Which solvable potential comes closest to the Pöschl–Teller well in two dimensions?

In the continuum in two dimensions, H = −∇² + V(r) (ħ = 1, mass ½), with V(r) = −42 sech²(r). With n radial nodes, bound the levels (n = 0, |m| = 1), (n = 0, |m| = 2) and (n = 1, |m| = 1) by pointwise comparison with solvable potentials. Errors, in brackets, are relative to the binding energy.

Bounds are rounded outwards (lower ones down, upper ones up). Errors and the gap come from the printed numbers.

Let U be V plus the centrifugal term. If U − W ≥ c everywhere, min–max puts each level above c plus W's level, and U − W ≤ c puts it below. Each c is proved in interval arithmetic, for rounded parameters. Only some of the forms tried are listed. On each side the last is the best, leaving aside any that barely improves on a simpler one. Errors are measured from the middle of the node count's interval.

For n = 0, |m| = 1, U = −42 sech²(r) + 0.75/r², and a validated node count gives −20.0202 < E < −20.0201.
- The Coulomb form, W = s(s − 1)/r² − b/r, has the level −b²/(2n + 2s)². With s = 1.5 and b = 8.58: W = 0.75/r² − 8.58/r and U − W ≥ −15.92, tightest at r ≈ 0.53. Adding −(8.58/3)² ≈ −8.18 gives E ≥ −24.1 (20%).
- The Pöschl–Teller form, W = α²s(s − 1)/sinh²(αr) − α²b(b + 1) sech²(αr), has the level −α²(b − s − 2n)² if b > s + 2n. With α = 1, s = 1.49 and b = 5.97: W = 0.7301/sinh²(r) − 41.6109 sech²(r) and U − W ≥ 0, tightest at r ≈ 0.55 and ∞. Adding −(1·4.48)² ≈ −20.0704 gives E ≥ −20.071 (0.25%).
- From below, the search found no gain from moving s away from 1.5 in the Coulomb form.
- The oscillator form, W = s(s − 1)/r² + b²r², has the level b(4n + 2s + 1). With s = 1.5 and b = 5.09: W = 0.75/r² + 25.9081r² and U − W ≤ −39.2, tightest at r ≈ 0.62. Adding 5.09·4 ≈ 20.36 gives E ≤ −18.8 (6.1%).
- Pöschl–Teller, with α = 1, s = 1.5 and b = 5.99: W = 0.75/sinh²(r) − 41.8701 sech²(r) and U − W ≤ 0.1528, tightest at r ≈ 1.1. Adding −(1·4.49)² ≈ −20.1601 gives E ≤ −20.007 (0.066%).
- From above, the search found no gain from moving s away from 1.5 in the oscillator form.
The gap is 0.32%. This is how far the two best curves lie from U:
r | 0.21 | 0.38 | 0.6 | 0.87 | 1.2
probability inside r | 2% | 16% | 50% | 85% | 98%
Pöschl–Teller, below | 0.320 | 0.036 | 0.005 | 0.039 | 0.082
Pöschl–Teller, above | 0.029 | 0.023 | 0.012 | 0.003 | 0.001

For n = 0, |m| = 2, U = −42 sech²(r) + 3.75/r², and a validated node count gives −11.1711 < E < −11.1710.
- Coulomb, with s = 2.5 and b = 17.1: W = 3.75/r² − 17.1/r and U − W ≥ −2.28, tightest at r ≈ 0.73. Adding −(17.1/5)² ≈ −11.70 gives E ≥ −14.0 (25%).
- Pöschl–Teller, with α = 1, s = 2.46 and b = 5.83: W = 3.5916/sinh²(r) − 39.8189 sech²(r) and U − W ≥ 0, tightest at r ≈ 0.61 and ∞. Adding −(1·3.37)² ≈ −11.357 gives E ≥ −11.36 (1.7%).
- Kratzer, with s = 4.37 and b = 48: W = 14.7269/r² − 48/r and U − W ≤ 19.624, tightest at r ≈ 0.61 and 1.3. Adding −(48/8.74)² ≈ −30.162 gives E ≤ −10.53 (5.7%).
- Pöschl–Teller, with α = 1, s = 2.5 and b = 5.96: W = 3.75/sinh²(r) − 41.4816 sech²(r) and U − W ≤ 0.8186, tightest at r ≈ 0.92. Adding −(1·3.46)² ≈ −11.9716 gives E ≤ −11.153 (0.16%).

For n = 1, |m| = 1, U = −42 sech²(r) + 0.75/r², and a validated node count gives −6.05730 < E < −6.05729.
- Pöschl–Teller, with α = 1, s = 1.49 and b = 5.97: W = 0.7301/sinh²(r) − 41.6109 sech²(r) and U − W ≥ 0, tightest at r ≈ 0.55 and ∞. Adding −(1·2.48)² ≈ −6.1504 gives E ≥ −6.151 (1.5%).
- Kratzer, with s = 3.3 and b = 37.1: W = 7.59/r² − 37.1/r and U − W ≤ 14.211, tightest at r ≈ 0.43 and 1.7. Adding −(37.1/8.6)² ≈ −18.610 gives E ≤ −4.39 (28%).
- Pöschl–Teller, with α = 1, s = 1.5 and b = 5.99: W = 0.75/sinh²(r) − 41.8701 sech²(r) and U − W ≤ 0.15278, tightest at r ≈ 1.1. Adding −(1·2.49)² ≈ −6.20010 gives E ≤ −6.0473 (0.17%).

By these comparisons, the step from (n = 0, |m| = 2) up to (n = 1, |m| = 1) is between 5.00 and 5.32, which proves their order.